The one-dimensional soft-Coulomb model of [H–H–He–H–H]²⁺

Four electrons on a continuous line repel by w(r) = 1/√(r² + 1), in atomic units. Fixed nuclei of charges 1, 1, 2, 1 and 1 at x = −5, −2.5, −1, 3 and 5 attract each with v(x) = −1/√((x + 5)² + 1) − 1/√((x + 2.5)² + 1) − 2/√((x + 1)² + 1) − 1/√((x − 3)² + 1) − 1/√((x − 5)² + 1). E is the lowest singlet. Nuclear repulsion is not included.

Bounds, including those on v and orbital energies, are rounded outwards (lower ones down, upper ones up). Gaps come from the printed numbers.

Cutting the line at ±12 with Neumann conditions can only lower E, and v ≥ −0.553 outside. With one, two, three or four electrons out there, their repulsion dropped and the rest bounded as below, the energy is at least −6.426 − 0.553 = −6.979, −4.866 − 2 × 0.553 = −5.972, −2.786 − 3 × 0.553 = −4.445 or −4 × 0.553 = −2.212. So a lower bound for |x| < 12 holds on the whole line, up to −6.979.

At the nuclei, v(−5) = −1 − 1/√7.25 − 2/√17 − 1/√65 − 1/√101 = −2.080, v(−2.5) = −1/√7.25 − 1 − 2/√3.25 − 1/√31.25 − 1/√57.25 = −2.792, v(−1) = −1/√17 − 1/√3.25 − 2 − 1/√17 − 1/√37 = −3.204, v(3) = −1/√65 − 1/√31.25 − 2/√17 − 1 − 1/√5 = −2.235 and v(5) = −1/√101 − 1/√57.25 − 2/√37 − 1/√5 − 1 = −2.008. Inside the cuts, orbitals 1 to 5 have energies of at least −2.786, −2.163, −1.982, −1.761, −1.545. Dropping w gives E ≥ −2 × 2.786 − 2 × 2.163 = −9.898.

A preliminary trial state gives E ≤ −7.52. Bazley's inequality w ≥ P[P(w + c)⁻¹P]⁻¹P − c holds for any projection P and shift c > 0. If P keeps the orbital products with energy under the cutoff −7.52 + 6c, all others stay at or above −7.52, and a finite matrix gives the bound. Projected singly, the pairs in the orbitals (1,1,2,2), even or odd under exchange, would trade means for harmonic means:
pair | number | ⟨w⟩ | 1/⟨1/(w + 0.02)⟩ − 0.02
(1,1) even | 1 | 0.742 | 0.673
(1,2) odd | 3 | 0.542 − 0.095 ≈ 0.447 | 0.391
(1,2) even | 1 | 0.542 + 0.095 ≈ 0.637 | 0.525
(2,2) even | 1 | 0.514 | 0.377
First order is about −9.898 + 0.742 + 3 × 0.447 + 0.637 + 0.514 ≈ −6.664. The cutoff −7.4 keeps 128 singlets and gives −7.543. The best trial state's main configurations in the first eight orbitals have these uncertified weights.
orbitals | energy | in that matrix's lowest state | in the best trial state
(1,1,2,3) | −2 × 2.786 − 2.163 − 1.982 = −9.717 | 0.3863 | 0.3841
(1,1,2,4) | −2 × 2.786 − 2.163 − 1.761 = −9.496 | 0.1522 | 0.1507
(1,1,3,4) | −2 × 2.786 − 1.982 − 1.761 = −9.315 | 0.1254 | 0.1256
(1,1,2,2) | −2 × 2.786 − 2 × 2.163 = −9.898 | 0.0811 | 0.0808
(1,1,3,5) | −2 × 2.786 − 1.982 − 1.545 = −9.099 | 0.0719 | 0.0717
(1,1,3,3) | −2 × 2.786 − 2 × 1.982 = −9.536 | 0.0553 | 0.0513
(1,1,4,4) | −2 × 2.786 − 2 × 1.761 = −9.094 | 0.0394 | 0.0389
all others | – | 0.0884 | 0.0969

Rayleigh–Ritz with walls at ±12 gives upper bounds, and gaps are relative to w's effect, 2.37.
c | cutoff | Neumann states | lower | upper | gap | time
0.02 | −7.4 | 128 | −7.543 | −7.524 | 0.80% | 70 ms
0.15 | −6.62 | 328 | −7.5337 | −7.5264 | 0.31% | 0.15 s
0.3 | −5.72 | 802 | −7.5304 | −7.5273 | 0.13% | 0.37 s
So −7.5304 ≤ E ≤ −7.5273. Removing electrons in turn (the least spin is lowest, by Lieb–Mattis) leaves [H–H–He–H–H]³⁺ in [−6.42463, −6.42382], costing 1.10267 to 1.10658, then [H–H–He–H–H]⁴⁺ in [−4.86541, −4.86540], costing 1.55841 to 1.55923, then [H–H–He–H–H]⁵⁺ in [−2.78542, −2.78540], costing 2.07998 to 2.08001.

Moving the five nuclei gives:
spacings | nuclear repulsion | that plus E
1.5, 0.5, 3, 1 | 5.9148 | [−3.2464, −3.2425]
2, 1, 3.5, 1.5 | 4.6477 | [−3.5966, −3.5932]
2.5, 1.5, 4, 2 | 3.76153 | [−3.7689, −3.7657]
3, 2, 4.5, 2.5 | 3.1412 | [−3.8149, −3.8101]
4, 3, 5.5, 3.5 | 2.3532 | [−3.7499, −3.7410]
So along this path the total has a local minimum between (2.5, 1.5, 4, 2) and (4, 3, 5.5, 3.5).